An electron in a layer with an electric field: Temple and Lehmann bounds

In effective atomic units, H = −½ d²/dz² + z acts in the 1D continuum region 0 < z < 2, with ψ = 0 on both walls. The electric force is 1, towards the left wall. Enclose E, the lowest level.

Bounds, including intermediate ones, are rounded outwards (lower ones down, upper ones up). Gaps and percentages come from the printed numbers.

If E < ρ ≤ E₂, the second level, then (H − E)(H − ρ) ≥ 0. That gives Temple's E ≥ ⟨H⟩ − variance/(ρ − ⟨H⟩) whenever ⟨H⟩ < ρ. Since z ≥ 0, and the second level without it is at least 4.934, E₂ ≥ 4.934. Rounding down, take ρ = 4.9.

Put z = 2x and write ψ = f(x). On 0 < x < 1,
  Hf = [−f″ + 16x f]/8.
The measure is dx, and f needs f(0) = 0 and f(1) = 0. The first three basis functions are
  f₁ = x − x²,  Hf₁ = 1/4 + 2x² − 2x³
  f₂ = x² − x³,  Hf₂ = −1/4 + (3/4)x + 2x³ − 2x⁴
  f₃ = x³ − x⁴,  Hf₃ = −(3/4)x + (3/2)x² + 2x⁴ − 2x⁵
i, j | ⟨fᵢ, fⱼ⟩ | ⟨fᵢ, Hfⱼ⟩ | ⟨Hfᵢ, Hfⱼ⟩
1, 1 | 1/30 | 3/40 | 103/560
1, 2 | 1/60 | 67/1680 | 127/1120
2, 2 | 1/105 | 1/35 | 647/5040
1, 3 | 1/105 | 41/1680 | 179/2016
2, 3 | 1/168 | 103/5040 | 115/1008
3, 3 | 1/252 | 41/2520 | 3293/27720

Alone, f₁ has ⟨H⟩ = 9/4 ≈ 2.250 and variance 0.4554. Subtracting 0.4554/2.65 ≈ 0.172 gives E ≥ 2.078.
The 2×2 secular equation 112ε² − 952ε + 1559 = 0 has roots 2.2146 and 6.2855 (rounded up), so E ≤ 2.2146. Lehmann's vector, which maximizes the Temple bound, is near
  f = 3f₁ − f₂ = 3x − 4x² + x³,
  Hf = 1 − (3/4)x + 6x² − 8x³ + 2x⁴,
with ⟨H⟩ = 195/88 ≈ 2.216 and variance 0.3558. Subtracting 0.3558/2.684 ≈ 0.133 gives E ≥ 2.083.
The 3×3 secular equation 48ε³ − 1068ε² + 6260ε − 9117 = 0 has roots 2.2014, 6.2555 and 13.794 (rounded up), so E ≤ 2.2014. Lehmann's vector is near
  f = 5f₁ + 4f₂ − 5f₃ = 5x − x² − 9x³ + 5x⁴,
  Hf = 1/4 + (27/4)x + (5/2)x² − 2x³ − 18x⁴ + 10x⁵,
with ⟨H⟩ = 5787/2614 ≈ 2.2138 and variance 0.06831. Subtracting 0.06831/2.686 ≈ 0.0254 gives E ≥ 2.1884.

More polynomials close the gap, which is given relative to Δ = E₂ − E ≈ 3.75:
functions | Ritz upper | Temple with Ritz's vector | Lehmann lower | gap/Δ | seconds
1 | 2.26 | 2.07 | 2.07 | 0.051 | 0.001
2 | 2.22 | 2.07 | 2.09 | 0.035 | 0.004
3 | 2.202 | 2.163 | 2.188 | 0.0037 | 0.006
4 | 2.19878 | 2.19849 | 2.19864 | 3.7e-5 | 0.007
6 | 2.1987681 | 2.1987563 | 2.1987630 | 1.4e-6 | 0.009
8 | 2.1987678748 | 2.1987678476 | 2.1987678649 | 2.6e-9 | 0.01

The lower bound that each floor gives, with three functions (the last is min Hψ/ψ for a polynomial with one node):
floor | ρ | Lehmann
potential's minimum | 4.934 | 2.1893
local energy | 5.94 | 2.1982
At ρ = 4.9, raising the lower bound from 2.188 to 2.1987678649 closes 77% of the 3-function gap.

The lowest level of H + gz is concave in g, with slope ⟨z⟩. Local-energy bounds put it above 2.2080693 at g = 0.01, above 2.1894595 at g = −0.01 and below 2.1987679 at g = 0. The two chords give 0.93014 ≤ ⟨z⟩ ≤ 0.93084.